22 strictly correlated electrons in a dome-shaped dot with a Gaussian core

In the continuous plane, 22 electrons have a density ρ that is the sum of a part ∝ exp(−r²), holding 2, and a part ∝ (1 − r²/16)^(3/2) for r < 4, holding 20. Pairs at distance d repel with w = 1/√(d² + 0.25). V is the least mean repulsion of any plan, a joint distribution of the 22 positions with density ρ.

Bounds on V are rounded outwards (lower ones down, upper ones up), and percentages come from the printed numbers.

A first bound uses only ∫r²ρ = 2·1 + 20·(32/7) = 654/7. As Σ_{i<j} d² = 22Σ|r_i|² − |Σr_i|², the mean d² of the 231 pairs is at most (2/21)·(654/7) ≈ 8.90, and since w is falling and convex in d², V is at least 231 times w at that d²: V ≥ 76.

Upper bounds. The mean number N(r) within r is 1, 2, … at r = 0.452, 0.653, 0.818, 0.966, 1.10, 1.24, 1.36, 1.49, 1.61, 1.73, 1.85, 1.97, 2.09, 2.22, 2.34, 2.47, 2.61, 2.76, 2.92, 3.10, 3.34. Cut ρ into 2200 thin annuli of equal weight, deal them into 100 equally likely configurations, optimize each one's angles and rotate it at random. Placing electrons at N(r) = t, 1 + t, 2 + t, … for 0 < t < 1 gives V ≤ 101.904, the zigzag t, 2 − t, 2 + t, 4 − t, 4 + t, … gives 101.843, and annealing the deal gives 101.787 (16 s).

Lower bounds. Suppose w ≥ g = u(r) + u(r′) + Σ_{l≤L} K_l(r, r′) cos lθ at all radii and mutual angles θ, where each kernel K_l is positive semidefinite. Summed over all pairs and self-pairs, its term is a sum of squared multipole moments, which average at least those of ρ (zero for l > 0). So V ≥ 21∫ρu + ½∬ρρK₀ − ½Σ∫ρK_l(r, r). A semidefinite program finds g in 22 radial splines, and interval arithmetic checks it everywhere, lowering it slightly where needed. Gaps to the best plan are relative to its repulsion:
L | unknowns | V ≥ | gap | time | g at r = r′ = 1.9
0 | 253 | 69.551 | 32% | 5 s | 0.261
1 | 506 | 88.807 | 13% | 7 s | 0.365 + 0.156 cos θ
2 | 759 | 96.058 | 5.6% | 6 s | 0.424 + 0.241 cos θ + 0.078 cos 2θ
3 | 1012 | 99.196 | 2.5% | 8 s | 0.462 + 0.298 cos θ + 0.124 cos 2θ + 0.044 cos 3θ
4 | 1265 | 100.636 | 1.1% | 10 s | 0.486 + 0.334 cos θ + 0.154 cos 2θ + 0.069 cos 3θ + 0.024 cos 4θ
6 | 1771 | 101.581 | 0.20% | 18 s | 0.513 + 0.378 cos θ + 0.190 cos 2θ + 0.098 cos 3θ + 0.048 cos 4θ + 0.021 cos 5θ + 0.007 cos 6θ
8 | 2277 | 101.731 | 0.055% | 26 s | 0.524 + 0.397 cos θ + 0.206 cos 2θ + 0.112 cos 3θ + 0.060 cos 4θ + 0.030 cos 5θ + 0.014 cos 6θ + 0.006 cos 7θ + 0.001 cos 8θ
12 | 3289 | 101.737 | 0.049% | 58 s | 0.525 + 0.399 cos θ + 0.208 cos 2θ + 0.114 cos 3θ + 0.061 cos 4θ + 0.032 cos 5θ + 0.015 cos 6θ + 0.006 cos 7θ + 0.002 cos 8θ + 0.001 cos 9θ
Terms of g under 0.0005 in size are left out.

So 101.737 ≤ V ≤ 101.787. What follows is uncertified.

The bound's derivative approximates the Kantorovich potential v = δV/δρ; a trap −v would balance the repulsion. The last three columns are averages over the best plan, for an electron at r and for the count within r:
r | N(r) | ρ | v − v(3.7) | outward force | distance to nearest neighbour | count's variance
0.2 | 0.20 | 1.6 | 7.23 | 0.56 | 0.82 | 0.2
0.35 | 0.61 | 1.5 | 7.12 | 0.86 | 0.85 | 0.2
0.8 | 2.89 | 1.3 | 6.51 | 1.8 | 0.84 | 0.2
1.1 | 4.97 | 1.1 | 5.92 | 2.1 | 0.89 | 0.5
1.4 | 7.29 | 0.91 | 5.24 | 2.4 | 0.95 | 0.7
1.7 | 9.73 | 0.77 | 4.51 | 2.5 | 1.0 | 0.4
2 | 12.22 | 0.66 | 3.75 | 2.6 | 1.1 | 0.3
2.3 | 14.66 | 0.55 | 2.97 | 2.6 | 1.2 | 0.8
2.6 | 16.93 | 0.44 | 2.21 | 2.4 | 1.3 | 0.5
2.9 | 18.90 | 0.33 | 1.51 | 2.2 | 1.5 | 0.2
3.5 | 21.47 | 0.11 | 0.335 | 1.7 | 1.7 | 0.2
3.7 | 21.84 | 0.055 | 0 | 1.6 | 1.8 | 0.1

How closely the rounded series for g follow w at r = r′ = 1.9 (rounded and not yet lowered, they can slightly exceed it):
θ | w | L = 1 | L = 2 | L = 4 | L = 12
15° | 1.420 | 0.516 | 0.724 | 1.003 | 1.207
30° | 0.906 | 0.500 | 0.672 | 0.840 | 0.895
45° | 0.650 | 0.475 | 0.594 | 0.649 | 0.650
60° | 0.509 | 0.443 | 0.506 | 0.495 | 0.508
75° | 0.423 | 0.405 | 0.419 | 0.402 | 0.423
90° | 0.366 | 0.365 | 0.346 | 0.356 | 0.365
105° | 0.327 | 0.325 | 0.294 | 0.327 | 0.326
120° | 0.300 | 0.287 | 0.265 | 0.299 | 0.301
150° | 0.270 | 0.230 | 0.254 | 0.262 | 0.270
180° | 0.261 | 0.209 | 0.261 | 0.261 | 0.259

Each program's dual is a relaxed pair distribution. In any plan 22 + 2⟨Σ_{i<j} cos lθ⟩ is a mean square, but these distributions need to keep it nonnegative only for l ≤ L:
l | L = 1 | L = 2 | L = 4 | L = 12 | plan
1 | 0.1 | 0.2 | 0.1 | 0.2 | 0.2
2 | −431 | 0.3 | 0.6 | 0.4 | 0.3
3 | 85 | −418 | 2.4 | 1.3 | 1.0
4 | 455 | 99 | 0.7 | 6 | 6
5 | −76 | 60 | −348 | 2.2 | 1.9
6 | −382 | 420 | 123 | 4 | 4